Covering a molecule with small reduced density matrices: 8 electrons in 6 orbitals of the singlet [N]Cl with its N–Cl bond stretched to 1.75 Å

The singlet ClN (SMILES [N]Cl), with its N–Cl bond stretched from 1.54 to 1.75 Å. It lies along z. We keep 8 electrons in 6 atom-centred combinations of RHF/cc-pVTZ orbitals, and freeze the other 16. They are 1 = s(N), 2 = px(N), 3 = sp(N→Cl), 4 = sp(Cl→N), 5 = py(Cl), 6 = py(N).

H = Σ h_pq E_pq + ½ Σ (pq|rs)(E_pq E_rs − δ_qr E_ps), where E_pq = a_p†a_q + b_p†b_q, and a and b annihilate up and down electrons. Our bounds are for this finite model, defined by these rounded integrals, with h_pq = h_qp, (pq|rs) = (qp|rs) = (rs|pq) and all others zero. All energies are in millihartree.
h11 = −4261, h22 = −3916, h33 = −4299, h44 = −3338, h55 = −2902, h66 = −3994, h13 = −318, h14 = −157, h34 = −347, h56 = −40
(11|11) = 727, (11|22) = 656, (11|33) = 658, (11|44) = 311, (11|55) = 256, (11|66) = 679, (22|22) = 684, (22|33) = 665, (22|44) = 342, (22|55) = 277, (22|66) = 637, (33|33) = 838, (33|44) = 422, (33|55) = 320, (33|66) = 685, (44|44) = 636, (44|55) = 506, (44|66) = 341, (55|55) = 532, (55|66) = 280, (66|66) = 732
(12|12) = 125, (13|13) = 94, (14|14) = 5, (15|15) = 1, (16|16) = 130, (23|23) = 49, (24|24) = 4, (25|25) = 1, (26|26) = 36, (34|34) = 17, (35|35) = 2, (36|36) = 50, (45|45) = 44, (46|46) = 2, (56|56) = 3
(11|13) = −46, (11|14) = 29, (11|34) = −15, (11|56) = −15, (22|13) = 25, (22|14) = 17, (22|34) = −1, (22|56) = −9, (33|13) = 76, (33|14) = 16, (33|34) = 15, (33|56) = −4, (44|13) = 57, (44|14) = −21, (44|34) = 35, (44|56) = 4, (55|13) = 38, (55|14) = −20, (55|34) = 11, (55|56) = −1, (66|13) = 23, (66|14) = 18, (66|34) = −3, (66|56) = −12
(12|23) = 34, (12|24) = 6, (13|14) = −12, (13|34) = 18, (13|56) = 6, (14|34) = −1, (15|16) = −7, (15|36) = 1, (15|45) = −3, (16|35) = 6, (16|36) = 33, (16|45) = 11, (16|46) = 4, (23|24) = 2, (25|26) = −1, (34|56) = 5, (35|36) = 3, (35|45) = 2, (35|46) = 2, (36|45) = 10, (45|46) = 5

We want to raise a lower bound on the energy E of the lowest singlet by treating small clusters of orbitals exactly. Which clusters should they be, and how much does it matter that they agree where they overlap? The variational 2-RDM (two-electron reduced density matrix) lower bound, or bootstrap, is a semidefinite program. Its unknowns are the one- and two-body moments (expectation values), and it minimizes ⟨H⟩ under conditions that the true state meets. The moments that it finds, the minimizer, need not be those of any state. They can be taken real, and averaged over spin rotations and the changes of orbitals' signs that leave H unchanged. We start with the sum rules ⟨N⟩ = 8, ⟨E_pq N⟩ = 8⟨E_pq⟩ and ⟨S²⟩ = 0, and with ⟨O†O⟩ ≥ 0 for every O that removes two electrons (the P condition), adds two (Q) or moves one (G). At each step we try several further conditions, and keep the cheapest that gains at least two thirds as much as the best.

For orbital 1, say, n1 = E11, m1 = 2 − n1, q1 = n1 − 1, S1 is its spin, and z1, s1 and d1 project on zero, single and double occupation. A configuration lists the number of electrons in each orbital. The upper bound comes from a trial state, here the lowest singlet eigenvector, at −18105.518. Its main configurations, with their weights rounded down, are 221120 42.9%, 220220 13.6%, 222020 12.4%, 221111 12.4%, 220211 11.4%, 201122 2.1%. Numbers are computed in floating point unless they are called proved. Proved bounds are rounded outwards. Unproved energies and gains can be off by 1 in their last digit, as we round them so that they add up. Working uses the printed numbers, an expectation value given without working uses the unrounded moments, and a 0 may be a small number rounded.

Step 1. P, Q and G give −18108.507, which leaves a gap of 2.989. We show a few of the moments, rounded, in units of 10⁻⁴. We mostly pick ones that differ a lot from the trial state's, or that a test below depends on.
moment | meaning | trial state | minimizer
z2 | px(N) empty | 349 | 347
S2·S3 | spin correlation of px(N) and sp(N→Cl) | 0 | 9
S2·S5 | spin correlation of px(N) and py(Cl) | 0 | −9
S3·S5 | spin correlation of sp(N→Cl) and py(Cl) | −65 | −125
S4·S6 | spin correlation of sp(Cl→N) and py(N) | −65 | −123
E31 | an electron from s(N) to sp(N→Cl) | 369 | 379
E31² | a pair from s(N) to sp(N→Cl) | −428 | −507
Against the trial state, the minimizer changes the terms of H that move no electrons by −2.02. Among the others, it saves most on moving an electron from s(N) to sp(N→Cl) (−1.46), then a pair from s(N) to sp(N→Cl) (−0.74), then a pair from px(N) to sp(N→Cl) (−0.68).

Erdahl's T1 condition is ⟨O†O + OO†⟩ ≥ 0 for any sum O of products of three annihilators. The three-body terms cancel. T2 is like T1, but for products of a creator followed by two annihilators. The negative eigenvalues of the whole T1 matrix, over spin orbitals, add up to −169 in those units, with most weight on products of the orbitals 344 (17%), 334 (15%), 345 (12%) and 356 (7%). Those of T2 add up to −2615, led by 6†34 (3%), 4†34 (3%), 3†34 (3%) and 1†34 (3%).

To find the numbered tests, we scan thousands of simple inequalities at the minimizer, and pick a few that it breaks, favouring short ones with a large estimated gain.

(1) W = S2·S5 − 2 S2·S3 vanishes unless px(N) has an unpaired electron. If only orbital 5 has one too, W ≥ −¾, and if only 3 has, W ≥ −½. If both have, W is −¼ in the quartet and ¼ ± ½√7 in the doublets. So, rounding down, W ≥ −(9/8) s2.
⟨(9/8) s2 + S2·S5 − 2 S2·S3⟩ = (9/8)(8) + (−9) − 2(9) = −18, which is impossible. The trial state gives 0.

(2) The spin of sp(N→Cl) can couple to px(N) only while that holds one electron, and S2·S3 is −¾ in a singlet and ¼ in a triplet. So S2·S3 ≤ ¼ s2.
⟨¼ s2 − S2·S3⟩ = ¼(8) − 9 = −7, which is impossible. The trial state gives 0.

We can ask that a few orbitals have a positive reduced density matrix, with only the electron numbers and spins that the other orbitals can complete. Its higher moments are new unknowns, shared with any other condition on those orbitals.
A condition's cost is its number of Lagrange multipliers: one for an equation or inequality, and r(r + 1)/2 for each spin block with r rows, which makes 2034 for P, Q and G. Its least eigenvalue is that of its matrix at the current minimizer, in the moments' units, with a row for each distinct product of operators. Its gain is the rise in the bound when we add it and solve again. A density matrix has a row for each allowed state. Higher moments are chosen to make the least eigenvalue as large as possible, even where kept conditions share them.
We rank the small sets of orbitals by an estimate of their gain, and try the leading ones and a few others. Once we have kept two sets of four orbitals, we rank only sets of three, and try a set of four only if a test points to it or it was a runner-up in the last step.
condition | cost | least eigenvalue | gain
density matrix of {2,3} | 15 | −3.4 | 0.009
density matrix of {1,3,4} | 91 | −2.3 | 0.648
density matrix of {2,3,4} | 91 | −1.5 | 0.054
density matrix of {2,3,5} | 91 | −1.0 | 0.024
density matrix of {1,3,4,5} | 507 | −1.7 | 1.697
density matrix of {1,3,4,6} | 507 | −1.6 | 1.295
We keep the density matrix of {1,3,4,5}, and the gap falls to 1.292.

T2′ extends T2 by letting each of its two squares add its own single annihilators, on any of the same orbitals, to O. Braces limit O to some orbitals. Doublet or quartet limits O to that spin. An independent density matrix keeps its higher moments to itself, which matters only if it has two or more orbitals in common with another.
How much of that density matrix was needed? Each of these follows from it, and is tried in its place.
condition | cost | least eigenvalue | gain | part of its gain
T1 on {1,3,4,5} | 220 | −9.8 | 0.029 | 2%
quartet T2 on {1,3,4,5} | 300 | −23 | 0.479 | 28%
density matrices of {1,3,4}, {1,3,5}, {1,4,5} and {3,4,5} | 364 | −2.7 | 1.161 | 68%
independent density matrices of {1,3,4}, {1,3,5}, {1,4,5} and {3,4,5} | 364 | – | 0.943 | 56%
T2′ on {1,3,4,5} | 2928 | −30 | 1.098 | 65%
T1 on {1,3,4,5} plus T2′ on {1,3,4,5} | 3148 | – | 1.098 | 65%

Step 2.
moment | meaning | trial state | minimizer
n6 | electrons in py(N) | 3548 | 3652
z2 | px(N) empty | 349 | 367
S2·S6 | spin correlation of px(N) and py(N) | 0 | −6
S5·S6 | spin correlation of py(Cl) and py(N) | −1934 | −2000
E65 | an electron from py(Cl) to py(N) | 6189 | 6221

(3) An odd number of electrons in py(N) leaves a net spin. With Y = n6 − 1 and T = 2 S2 + S6, Y + 2Tz is odd, so its square is at least 1, and averaging over rotations gives 3Y² + 4T² ≥ 3.
⟨Y²⟩ = ⟨1 − n6 + 2 d6⟩ = 10000 − 3652 + 2(483) = 7314
⟨T²⟩ = ⟨3 s2 + ¾ s6 + 4 S2·S6⟩ = 3(1) + ¾(2685) + 4(−6) ≈ 1993
⟨3Y² + 4T² − 3⟩ = 3(7314) + 4(1993) − 30000 = −86, which is impossible. The trial state gives 0.

condition | cost | least eigenvalue | gain if independent | gain
density matrix of {2,6} | 15 | −0.96 | – | 0.008
density matrix of {1,5,6} | 91 | −0.89 | 0.063 | 0.088
density matrix of {2,3,6} | 91 | −0.77 | – | 0.091
density matrix of {2,4,6} | 91 | −0.53 | – | 0.038
density matrix of {2,5,6} | 91 | −0.63 | – | 0.028
density matrix of {1,3,4,6} | 507 | −0.84 | 0.236 | 0.239
density matrix of {1,3,5,6} | 507 | −1.6 | 0.408 | 0.514
density matrix of {3,4,5,6} | 507 | −2.0 | 0.549 | 0.720
We keep the density matrix of {3,4,5,6}, and the gap falls to 0.572.

Step 3.
moment | meaning | trial state | minimizer
m2 | holes in px(N) | 697 | 751
n6 | electrons in py(N) | 3548 | 3610
m2n6 | holes in px(N) times electrons in py(N) | 1373 | 1488
E41 | an electron from s(N) to sp(Cl→N) | −131 | −115
E31² | a pair from s(N) to sp(N→Cl) | −428 | −475

The negative eigenvalues of T1 add up to −8, led by 344 (39%), 334 (37%), 134 (11%) and 466 (5%). Those of T2 add up to −485, led by 6†34 (5%), 1†26 (5%), 1†16 (4%) and 1†12 (3%).

condition | cost | least eigenvalue | gain if independent | gain
density matrix of {1,2,3} | 91 | −0.48 | 0.024 | 0.026
density matrix of {2,3,4} | 91 | −0.27 | 0.004 | 0.004
density matrix of {2,5,6} | 91 | −0.10 | 0.003 | 0.005
density matrix of {1,3,4,6} | 507 | −0.32 | 0.093 | 0.182
density matrix of {1,3,5,6} | 507 | −0.39 | 0.094 | 0.276
We keep the density matrix of {1,3,5,6}, and the gap falls to 0.296.

Step 4.
moment | meaning | trial state | minimizer
m2 | holes in px(N) | 697 | 733
n6 | electrons in py(N) | 3548 | 3587
m2n6 | holes in px(N) times electrons in py(N) | 1373 | 1455
E31² | a pair from s(N) to sp(N→Cl) | −428 | −451
E62² | a pair from px(N) to py(N) | −3073 | −3125
Against the trial state, the minimizer changes the terms of H that move no electrons by −0.125. Among the others, it saves most on moving a pair from s(N) to sp(N→Cl) (−0.218), then a pair from px(N) to py(N) (−0.185), then an electron from s(N) to sp(N→Cl) (−0.146).

condition | cost | least eigenvalue | gain if independent | gain
density matrix of {1,2,3} | 91 | 0.08 | 0.000 | 0.000
density matrix of {1,2,4} | 91 | −0.06 | 0.001 | 0.006
density matrix of {2,3,4} | 91 | −0.26 | 0.013 | 0.013
density matrix of {2,3,5} | 91 | 0.06 | 0.000 | 0.000
density matrix of {1,3,4,6} | 507 | −0.11 | 0.031 | 0.071
The last addition has cut the gain of the density matrix of {1,2,3} from 0.026 to 0.000. We keep the density matrix of {1,3,4,6}, and the gap falls to 0.225.

Step 5. The unit is now 10⁻⁵.
moment | meaning | trial state | minimizer
m2 | holes in px(N) | 6975 | 7245
m2n6 | holes in px(N) times electrons in py(N) | 13734 | 14372
m2q3 | holes in px(N) times excess electrons in sp(N→Cl) | 9 | −124
E31² | a pair from s(N) to sp(N→Cl) | −4281 | −4452
E62² | a pair from px(N) to py(N) | −30733 | −31107

The negative eigenvalues of T1 add up to −46, led by 344 (46%), 334 (44%), 466 (3%) and 356 (3%). Those of T2 add up to −1546, led by 2†34 (15%), 2†13 (6%), 1†12 (6%) and 2†14 (4%).

condition | cost | least eigenvalue | gain if independent | gain
density matrix of {1,2,3} | 91 | 1.1 | 0.000 | 0.000
density matrix of {1,2,4} | 91 | −0.07 | 0.000 | 0.005
density matrix of {2,3,4} | 91 | −4.5 | 0.029 | 0.029
density matrix of {2,3,6} | 91 | −1.8 | 0.013 | 0.040
The last addition has raised the gain of the density matrix of {2,3,4} from 0.013 to 0.029. We keep the density matrix of {2,3,6}, and the gap falls to 0.185.

These five additions cost 2119. Leaving out each addition in turn would lose 0.108, 0.290, 0.180, 0.063 and 0.040. For comparison, P, Q and G would leave 1.409 with the density matrices of all triples at a cost of 1820, or 2.582 with all of T1 at a cost of 2695, or 0.230 with all of T2′ at a cost of 30201.

For the conditions that we kept, the Lagrange multipliers write H as a constant plus terms with nonnegative expectation values (a sum-of-squares certificate, too long to print). Rounding them and the trial state, checking in exact arithmetic and rounding the result outwards proves −18105.704 ≤ E ≤ −18105.518.
Evaluating the certificate in the trial state shows where the remaining gap is, rounded so as to add up: 0.058 in P, 0.042 in Q, 0.053 in G, 0.004 in the density matrix of {1,3,4,5}, 0.006 in the density matrix of {3,4,5,6}, 0.004 in the density matrix of {1,3,5,6}, 0.004 in the density matrix of {1,3,4,6} and 0.014 in the density matrix of {2,3,6}.